Lehmann's bounds on two ³Σu⁺ levels of two electrons on three charges 5/4 (line, R = 2.5 bohr)

Two electrons move in the continuum around fixed point charges: X(1), X(2) and X(3) lie on a line in that order, with spacing R, where R = 2.5. In atomic units Ĥ = h₁ + h₂ + 1/r₁₂, with h = −∇²/2 − (5/4)/r_X(1) − (5/4)/r_X(2) − (5/4)/r_X(3). Energies omit the Coulomb energy among the centres, 2·(25/16)/2.5 + (25/16)/5 = 1.5625. The point group is D∞h, of whose rotations about the z axis only multiples of 45° are used to sort the states. In the sector ³Σu⁺ (transforming like z), the levels are E₀ ≤ E₁ ≤ …, with each multiplet counted once. Enclose the lowest few together.

Energy bounds are rounded outwards (lower ones and ρ down, upper ones up), and certified gaps are rounded up. The height above E₀ and its percentage come from the printed bounds.

The states of h below −0.321 are counted by the eigenvalues above 1 of its Birman–Schwinger kernel. Expanding that in 1518 Sturmians, with a bound on the rest, shows that eigenvalue number 32 is at most 0.985, so there are only 31: 6×σg + 5×σu + 4×πu + 2×πg + 2×δg + δu + φu. Gaussian orbitals |i⟩ approximate those, and 2×πu + 3×σg + πg + 2×σu + δg more allow for correlation. Bounds on their residuals prove h ≥ Σ eᵢ|i⟩⟨i| − 0.321(1 − P), where P projects on all 44. These are the main ones used below, with their radius about the centre of charge, their mean inverse distance from each kind of centre (which shows where they sit) and their e:

orbital | √⟨r²⟩ | ⟨1/r_X(1)⟩ | ⟨1/r_X(2)⟩ | e
1σg | 1.59 | 0.48 | 1.11 | −1.8265
1σu | 2.61 | 0.75 | 0.44 | −1.5379
2σg | 2.60 | 0.71 | 0.68 | −1.3550
3σg | 3.6 | 0.30 | 0.40 | −0.7625
2σu | 4.0 | 0.36 | 0.39 | −0.6782
3σu | 4.2 | 0.36 | 0.30 | −0.5917
4σu | 7.3 | 0.19 | 0.21 | −0.3846
5σu | 7.8 | 0.19 | 0.17 | −0.3438

Without repulsion a configuration has its bare energy, the sum of its e. A state with an electron outside P is only known to lie above −1.8265 − 0.321 = −2.1475, a ceiling on every bound from these orbitals. Bazley's projection restores part of the repulsion: by Cauchy–Schwarz, 1/r₁₂ is at least the operator that is (Q r₁₂ Q)⁻¹ on a set Q of configurations and 0 elsewhere, so that replacement lowers every level.

Alone in Q, a configuration is lifted by 1/⟨r₁₂⟩, which is less than its true ⟨1/r₁₂⟩, while the others stay at their bare energies. The lowest few are:

sector | configuration | bare | ⟨r₁₂⟩ | bare + 1/⟨r₁₂⟩ | ⟨1/r₁₂⟩
³Σu⁺ | 1σg 1σu | −1.8265 − 1.5379 = −3.3644 | 3.316 | −3.06 | 0.347
³Σu⁺ | 1σu 2σg | −1.5379 − 1.3550 = −2.8929 | 4.390 | −2.67 | 0.277
³Σu⁺ | 1σg 2σu | −1.8265 − 0.6782 = −2.5047 | 3.923 | −2.25 | 0.325
³Σu⁺ | 1σg 3σu | −1.8265 − 0.5917 = −2.4182 | 4.219 | −2.18 | 0.284
³Σu⁺ | 1σu 3σg | −1.5379 − 0.7625 = −2.3004 | 4.206 | −2.06 | 0.273
³Σu⁺ | 1σg 4σu | −1.8265 − 0.3846 = −2.2111 | 6.934 | −2.07 | 0.187
³Σu⁺ | 1σg 5σu | −1.8265 − 0.3438 = −2.1703 | 7.500 | −2.04 | 0.163

That projection supplies a ρ ≤ Eₙ. Take the lowest n Ritz functions ψ of K correlated Gaussians, with upper bounds λ and residuals r = (Ĥ − λ)ψ. If their matrix of (Ĥ − x)(Ĥ − ρ) has k negative eigenvalues, then at least k levels lie between x and ρ, so Eₙ₋ₖ > x. That is Lehmann's bound. Even with half its kinetic energy, h is certified to stay above −2.8. So with T the electrons' kinetic energy and any s > 0, Ĥ + c ≥ (T + s)/2 for c = 5.6 + s/2. Dividing the product by Ĥ + c gives a weighted bound, in which (ρ + c)μ takes the place of ‖r‖² when x is near λ, for a certified μ ≥ 2⟨r|(T + s)⁻¹|r⟩. For comparison, "one by one" estimates the gap from applying that to single functions from the top down, each taking as its ρ the better of the result for the level above and Bazley's bound on it.

³Σu⁺ has 9·7 (σg⊗σu) + 6·3 (πu⊗πg) + 3·1 (δg⊗δu) = 84 configurations. With Q made from the lowest orbitals:

orbitals | size of Q | E₀ ≥ | E₁ ≥ | E₂ ≥
2 | 1 | −3.0628 | −2.8929 | −2.5047
3 | 2 | −3.0544 | −2.6364 | −2.5047
8 | 4 | −3.0537 | −2.6363 | −2.5047
12 | 10 | −3.0493 | −2.6235 | −2.2602
18 | 18 | −3.0489 | −2.6223 | −2.2570
31 | 40 | −3.0479 | −2.6197 | −2.2543
37 | 57 | −3.0473 | −2.6192 | −2.2538
44 | 84 | −3.0445 | −2.6128 | −2.2499

Take n = 2, ρ = −2.25, s = 1 and c = 6.1. In brackets is each Ritz value's gap to its weighted lower bound, with both rounded outwards:

K | λ₀ | λ₁ | seconds
8 | −3.025 (0.148) | −2.586 (0.369) | 0.4
16 | −3.0381 (0.0391) | −2.6034 (0.1072) | 0.7
32 | −3.0410 (0.0053) | −2.6077 (0.0169) | 2.0
64 | −3.04139 (0.00067) | −2.6083 (0.0022) | 6.3
128 | −3.041444 (0.000055) | −2.60839 (0.00020) | 21
256 | −3.0414477 (0.0000070) | −2.608405 (0.000024) | 77

At K = 256, the certified gaps compare with the estimates from the matrix's diagonal alone:

level | ‖r‖²/(ρ − λ) | unweighted gap | μ(ρ + c)/(ρ − λ) | weighted gap | one by one
E₀ | 0.0198/0.7914477 ≈ 0.025 | 0.026 | 1.42×10⁻⁶·3.85/0.7914477 ≈ 6.9×10⁻⁶ | 0.0000070 | 1.1×10⁻⁵
E₁ | 0.0242/0.358405 ≈ 0.068 | 0.067 | 2.18×10⁻⁶·3.85/0.358405 ≈ 2.3×10⁻⁵ | 0.000024 | 2.3×10⁻⁵

level | leading configurations (uncertified) | best enclosure | height above E₀
E₀ | 1σg 1σu 95% | [−3.0414547, −3.0414477] | —
E₁ | 1σu 2σg 94% | [−2.608429, −2.608405] | [0.4330187, 0.4330497] (±0.0036%)